Quantum Max Cut on a polyhedron of 11 triangles and 3 pentagons

On 12 qubits, hᵢⱼ = (1 − SWAPᵢⱼ)/2 projects on a singlet. Bound the top eigenvalue λ of Σ hᵢⱼ over the 24 edges 1–2, 1–3, 1–9, 2–3, 2–6, 3–4, 4–5, 4–10, 4–11, 5–6, 5–7, 5–11, 6–7, 6–8, 7–8, 7–11, 7–12, 8–9, 8–12, 9–10, 9–12, 10–11, 10–12, 11–12.

Bounds are rounded outwards (lower ones down, upper ones up). Percentages come from the printed bounds, and the share of λ that the matching achieves is rounded down.

Any state's score bounds λ from below. A maximum cut, {1,4,6,9,11,12} | {2,3,5,7,8,10}, misses 1–9, 2–3, 4–11, 5–7, 7–8, 9–12, 11–12, and scores 17/2 as a product state. Singlets on the matching 1–2, 3–4, 5–11, 6–8, 7–12, 9–10 leave 1/4 on the other edges, and score 6 + 18/4 = 10.5.

From above, a star of d edges has Σh ≤ (d+1)/2, so the positive parts of 2⟨h⟩ − 1 form a fractional matching. Its dual, yᵢ + yⱼ ≥ 1 with y = 1/2 on every vertex, gives λ ≤ (24 + 6)/2 = 15.

Squares of Hermitian operators are nonnegative, and expand by h² = h and {hᵢⱼ, hᵢₖ} = (hᵢⱼ + hᵢₖ − hⱼₖ)/2. Images are under the 6 symmetries generated by (2 3)(4 6)(7 11)(8 10) and (1 3)(4 9)(5 8)(11 12).
  (7 − 3(h₁,₉ + h₈,₉ + h₉,₁₀ + h₉,₁₂))² = 49 − 19.5(h₁,₉ + h₈,₉ + h₉,₁₀ + h₉,₁₂) − 4.5(h₁,₈ + h₁,₁₀ + h₁,₁₂ + h₈,₁₀ + h₈,₁₂ + h₁₀,₁₂), weight 4, 3 images
  (3 − 2(h₁,₂ + h₁,₃ + h₂,₃))² = 9 − 6(h₁,₂ + h₁,₃ + h₂,₃), weight 13
  (3 − 2(h₅,₇ + h₅,₁₁ + h₇,₁₁))² = 9 − 6(h₅,₇ + h₅,₁₁ + h₇,₁₁), weight 10, 3 images
  (3 − 2(h₇,₁₁ + h₇,₁₂ + h₁₁,₁₂))² = 9 − 6(h₇,₁₁ + h₇,₁₂ + h₁₁,₁₂), weight 3
The weighted sum is ≥ 0, with constant 3×4×49 + 13×9 + 3×10×9 + 3×9 = 1002. Dropping non-edges, each coefficient of −h should reach 78:
  1–2, 1–3, 2–3: 13×6 = 78
  1–9, 2–6, 3–4: 4×19.5 = 78
  4–5, 4–10, 5–6, 6–8, 8–9, 9–10: 4×19.5 = 78
  4–11, 6–7, 9–12: 4×19.5 = 78
  5–7, 5–11, 7–8, 8–12, 10–11, 10–12: 4×4.5 + 10×6 = 78
  7–11, 7–12, 11–12: 10×6 + 3×6 = 78
So λ ≤ 1002/78 < 12.8462.

Diagonalization certifies 11.6707 ≤ λ ≤ 11.6708. Measured from the lower end, the stars are 29% off and these squares 10%. At level k of a hierarchy, a semidefinite program finds the best sum of squares of degree-k polynomials in Paulis or swaps:
  Pauli level 1 (16 moments): λ ≤ 15.2994, 31% off
  swap level 1 (286 moments, 0.1 s): λ ≤ 12.2180, 4.7% off
  Pauli level 2 (286 moments, 0.2 s): λ ≤ 11.9682, 2.5% off
  swap level 1 plus products of two edges (1759 moments, 9 s): λ ≤ 11.6743, 0.031% off

Uncertified ⟨h⟩ at swap level 1 (in brackets, the top eigenstate), for one edge of each symmetry class: 0.50 (0.48) on 1–2, 0.70 (0.62) on 1–9, 0.55 (0.50) on 4–5, 0.31 (0.38) on 4–11, 0.51 (0.50) on 5–7, 0.46 (0.41) on 7–11. The relaxation puts 12.024 on the 36 pairs within {4…12}, where a total spin ≥ 1/2 allows (9 − 1)(9 + 3)/8 = 12. That constraint alone gains almost nothing.

Total spin 6 scores 0. For each lower total spin S, the top eigenvalue, and its bound from swap level 1 with ⟨hS²⟩ = S(S+1)⟨h⟩ imposed:
  S = 5, irrep [11,1], dimension 12 − 1 = 11: x/2 ≈ 3.296, where x⁴ − 18x³ + 116x² − 314x + 297 = 0; bound 3.515
  S = 4, irrep [10,2], dimension 66 − 12 = 54: 6.095; bound 6.519
  S = 3, irrep [9,3], dimension 220 − 66 = 154: 8.515; bound 8.879
  S = 2, irrep [8,4], dimension 495 − 220 = 275: 10.195; bound 10.625
  S = 1, irrep [7,5], dimension 792 − 495 = 297: 11.238; bound 11.757
  S = 0, irrep [6,6], dimension 924 − 792 = 132: 11.671; bound 12.201
Only S = 0 and 1 have bounds reaching λ.

By the printed squares alone, the matching achieves 10.5/12.8462 ≥ 81.7% of λ.